Two bosons and an impurity in a one-dimensional trap

Two identical bosons A of mass 1 and an atom B of mass 2 move on a continuous line, each in a harmonic trap with ħ = ω = 1. Pairs repel by gδ(x − x′), with g(AA) = 10 and g(AB) = 5. E is the lowest level of even parity of the internal motion, without the centre of mass's ½.

Bounds are rounded outwards (lower ones down, upper ones up). Gaps come from the printed numbers.

In mass-scaled coordinates this is a plane oscillator, where a pair of reduced mass μ makes a δ line of strength γ = g√μ: 10√(1/2) = 7.0711 for AA and 5√(2/3) = 4.0825 for AB. Each ordering fills a wedge of angle φ, with cos²φ = (1/2) × (2/3)/1² = 1/3 (54.736°) for AAB and cos²φ = (2/3) × (2/3)/2² = 1/9 (70.529°) for ABA. Free levels are 1, 3, 3, 5, 5, 5, 7, 7, …, and hard cores on all three pairs give 1 + 180°/70.529° in ABA, so 1 ≤ E ≤ 3.553.

In the free state with (0, 0) quanta along and across AA, √π V = 7.0711 + 2 × 4.0825 ≈ 15.236, so first order estimates 1 + 15.236/√π = 9.596, beyond even the hard-core value.

Weinstein weakens each line by letting it act on only n Hermite modes. With G their free resolvent, each negative eigenvalue of 1/γ + G(ε) is a level lifted above ε. Take ε = 2.38 and the mode exp(−x²/2), which leaves 1.88 for the motion across. On one line G = Γ(−0.69)/2Γ(−0.19) = 0.34508. Between lines √π G = Σⱼ C(2j, j) 4⁻ʲ cos²ʲφ/(2j + 1 − ε):
AA and AB: −1/1.38 + (1/6)/0.62 + (1/24)/2.62 + (5/432)/4.62 + (35/10368)/6.62 + …, so the whole series gives G = −0.24641
AB and the other AB: −1/1.38 + (1/18)/0.62 + (1/216)/2.62 + (5/11664)/4.62 + 4.17×10⁻⁵/6.62 + …, so G = −0.35723.
On AA and the normalized sum of the AB modes (whose coupling to AA gains √2), 1/γ + G = [[0.14142 + 0.34508, −0.34848], [−0.34848, 0.24495 + 0.34508 − 0.35723]], with eigenvalues −0.011 and 0.730. Of one free level under 2.38, none can stay, so E ≥ 2.38. At 2.43, [[0.543, −0.309], [−0.309, 0.308]] lifts zero of one, too few.

Rayleigh–Ritz with polynomials in each wedge's polar coordinates gives upper bounds. Gaps are relative to the shift from 1, about 2.13.
n | trial functions | lower | upper | gap | time
1 | 6 | 2.38 | 3.51 | 53% | 80 ms
2 | 15 | 3.090 | 3.132 | 2.0% | 80 ms
4 | 45 | 3.1250 | 3.1292 | 0.20% | 90 ms
8 | 91 | 3.12827 | 3.12910 | 0.039% | 0.12 s
16 | 191 | 3.12888 | 3.12910 | 0.010% | 0.20 s
32 | 305 | 3.129036 | 3.129099 | 0.0030% | 0.36 s
So 3.129036 ≤ E ≤ 3.129099. Eight modes give 2.381 without AA (whose trial ⟨V⟩ is 0.039) and 1.850 without AB (whose trial ⟨V⟩ is 0.389).

The same methods enclose the other low levels of this symmetry.
level | free | bounds (lower at n = 8) | all cores hard
second | 3 | [3.886872, 3.886933] | 1 + 180°/54.736° ≈ 4.289 in AAB
third | 3 | [5.0349, 5.0384] | 3 + 180°/70.529° ≈ 5.552 in ABA
fourth | 5 | [5.84046, 5.84066] | 3 + 180°/54.736° ≈ 6.289 in AAB
fifth | 5 | [6.836320, 6.836370] | 5 + 180°/70.529° ≈ 7.552 in ABA
sixth | 5 | [6.9543, 6.9630] | 1 + 360°/54.736° ≈ 7.577 in AAB

Scaling all couplings:
g(AA), g(AB) | lower at n = 16 | upper
1, 0.5 | 1.676087 | 1.676188
5, 2.5 | 2.74838 | 2.74878
20, 10 | 3.347086 | 3.347173
100, 50 | 3.513698 | 3.513718